Frustrating spins 1/2 on an 11-site fragment of the body-centred cubic lattice

All 11 sites have spin s = 1/2. H = Σ J Sᵢ·Sⱼ over 16 bonds:
J = 2 on 3–6, 3–7, 4–6, 4–7, 6–8, 6–9, 7–8, 7–9
J = −1 on 1–3, 2–4, 3–5, 5–8, 8–10, 9–11
J = x on 1–4, 9–10
As x rises from 0, bound the first point x* at which the ground state's total spin changes.

Bounds are rounded outwards (lower ones down, upper ones up), and the intercepts and slopes of the states' lines are rounded up. Percentages come from the printed bounds.

Write H = A + xB. For x ≤ 0, Lieb–Mattis applies to the sublattices {1…5,8,9,10,11} and {6,7}, of spins 9×1/2 = 9/2 and 2×1/2 = 1, so S = 7/2. Let E be the lowest energy with S = 7/2, and F that of the other 5 sectors. Certified diagonalization (<0.1 s) gives, at x = 0:
S | multiplets | energy ≥ | slope ⟨B⟩ ≤
1/2 | 132 | −6.104 | 0.010
3/2 | 165 | −6.599 | 0.015
5/2 | 110 | −6.909 | 0.165
7/2 | 44 | −7.222 | 0.418
9/2 | 10 | −3.295 | 0.433
11/2 | 1 | 2.499 | 0.501

Split B into solvable pieces:
  S₁·S₄ ≥ −(1/2)×(1/2 + 1) = −0.75; likewise S₉·S₁₀
So B ≥ −2×0.75 = −1.5. By Weyl, F ≥ −6.909 − 1.5x while E's state at x = 0 gives E ≤ −7.221 + 0.418x, so x* ≥ 0.312/1.918 ≥ 0.162.

E and F are concave, so they lie above their chords and below their states' lines ⟨A⟩ + x⟨B⟩. The spin holds while one of E's lines is under F's chords, and has changed once one of F's lines is under E's chords. A coarse scan first finds the spin changed at x = 1, so start there.
x = 1: E ≥ −6.828 with line −7.192 + 0.366x, and F ≥ −7.177 (S = 3/2) with line −6.289 − 0.886x.
  −7.221 + 0.418x minus F's chord is −0.312 at 0 and 0.374 at 1, so x* ≥ 1×0.312/0.686 ≥ 0.45.
  −6.289 − 0.886x minus E's chord is 0.933 at 0 and −0.347 at 1, so x* ≤ 1×0.933/1.28 ≤ 0.73.
x = 0.6: E ≥ −6.979 with line −7.213 + 0.391x, and F ≥ −6.919 (S = 5/2) with line −6.854 − 0.107x.
  [0, 0.6] is safe: at worst, at 0.6, −6.978 < −6.919.
  −7.213 + 0.391x minus F's chord is −0.0594 at 0.6 and 0.355 at 1, so x* ≥ 0.6 + 0.4×0.0594/0.4144 ≥ 0.657.
  −6.289 − 0.886x minus E's chord is 0.1584 at 0.6 and −0.347 at 1, so x* ≤ 0.6 + 0.4×0.1584/0.5054 ≤ 0.726.
x = 0.75: E ≥ −6.921 with line −7.207 + 0.383x, and F ≥ −6.968 (S = 3/2) with line −6.381 − 0.781x.
  −7.213 + 0.391x minus F's chord is −0.0594 at 0.6 and 0.04825 at 0.75, so x* ≥ 0.6 + 0.15×0.0594/0.10765 ≥ 0.682.
  −6.381 − 0.781x minus E's chord is 0.1294 at 0.6 and −0.04575 at 0.75, so x* ≤ 0.6 + 0.15×0.1294/0.17515 ≤ 0.711.
x = 0.7: E ≥ −6.9401 with line −7.2094 + 0.385x, and F ≥ −6.9416 (S = 5/2) with line −6.7623 − 0.2559x.
  −7.2094 + 0.385x minus F's chord is −0.0594 at 0.6 and 0.0017 at 0.7, so x* ≥ 0.6 + 0.1×0.0594/0.0611 ≥ 0.6972.
  −6.7623 − 0.2559x minus E's chord is 0.06316 at 0.6 and −0.00133 at 0.7, so x* ≤ 0.6 + 0.1×0.06316/0.06449 ≤ 0.6980.

So 0.6972 ≤ x* ≤ 0.6980. The width is 0.11% of the lower end, and Weyl's bound reached 23% of that end. To first order in x, S = 5/2 would cross at (−6.909 + 7.222)/(0.418 − 0.165) ≈ 1.24. Classical spins start to cant near 0.667. Further diagonalization finds a ground state with S = 5/2 at x = 0.7; S = 3/2 at x = 1, 1.5, 2, 3, 5 and 10.